Ring puckering of 1,2-cyclobutanedione

Let x measure the puckering of the four-membered ring in 1,2-cyclobutanedione (SMILES O=C1CCC1=O), as mass-weighted distance from planarity along a relaxed path, in units of 1.8 √u Å. In cm⁻¹, on the whole line,

H = −5.2 d²/dx² + V, V = 203.1x² + 77.6x⁴.

V was fitted to MP2/def2-TZVP energies for |x| ≤ 1.3 (rms error 0.6 cm⁻¹); the rounded numbers define H. Bound the lowest even and odd levels, E₀ and E₁, and their difference δ. All claims are about this model, not about experiment.

Bounds, including derived ones and any figure marked "at most", are rounded outwards (lower ones down, upper ones up). Widths, ratios and the percentage come from the printed numbers.

V has a single minimum, at x = 0, with harmonic quantum 65.00. A tangent to V as a function of x² is an oscillator that lies under it:

V ≈ −0.4966 + 215.516x² + 77.6(x² − 0.08)².

Dropping the last term gives E₀ ≥ 32.979, from −0.4966 + √(5.2·215.516). That falls short of the best upper bound below by 2.6% of the zero-point energy, 33.86. The tangent at x² = 0.2 gives E₁ ≥ 101.575, from −3.1040 + 3√(5.2·234.14).

Bazley and Fox keep part of what was dropped: R² ≥ RPR for any projector P. For that take

V = −251.424 + 482.46x² + 77.6(x² − 1.8)².

Its oscillator has states |n⟩ at −251.424 + 50.0878(2n + 1), and R = x² − 1.8 has ⟨n|R|n⟩ = 0.05191(2n + 1) − 1.8 and ⟨n + 2|R|n⟩ = 0.05191√((n + 1)(n + 2)). The rest of V is 77.6R². With P on the first N states of a given parity, only finitely many levels move. For N = 1, R|0⟩ = −1.748|0⟩ + 0.07341|2⟩, so the even block is

[35.796, −9.958; −9.958, −0.567],

with lowest eigenvalue at least −3.116; the first unmoved even level is 199.4. The smaller of the two bounds E₀, and is still below the tangent bound. Upper ends in the table are Ritz values in the same N + 1 states.

N | E₀ | E₁ | δ | width/final δ | time
1 | [−4, 34] | [87, 105] | [53, 109] | 0.80 | 7 ms
2 | [33.8531, 33.8579] | [103.958, 104.001] | [70.100, 70.148] | 0.00068 | 7 ms
3 | [33.8567, 33.8578] | [103.9962, 104.0010] | [70.1384, 70.1443] | 8.4×10⁻⁵ | 8 ms
4 | [33.8577135, 33.8577209] | [104.000830, 104.000844] | [70.143109, 70.143131] | 3.1×10⁻⁷ | 8 ms
5 | [33.85772033, 33.85772058] | [104.0008407, 104.0008433] | [70.143120, 70.143123] | 4.3×10⁻⁸ | 10 ms

The two brackets separate at N = 1. At N = 2 the lower bound on E₀ is off by at most 0.0047 and the upper one by at most 0.00018. The last row also gives E₂ in [178.62593, 178.62595] and E₃ in [257.10780, 257.10789]. So the fundamental of 1,2-cyclobutanedione is 1.079 times the harmonic one, and the next spacing, in [74.625086, 74.625110], is provably larger than δ.

With the same V and other masses, and R chosen afresh for each:

change | kinetic coefficient | N | E₀ | δ | lower end/70.143120
D for H throughout | 3.77 | 5 | [28.6687, 28.6688] | [59.142, 59.143] | 0.843
T for H throughout | 3.03 | 5 | [25.6149, 25.6150] | [52.703, 52.704] | 0.751

Gaps and ratios use the printed bounds unless stated. Intermediate decimals and uncertified values are each rounded from full precision. The final bounds are the row N = 5, and the worked block is the row N = 1.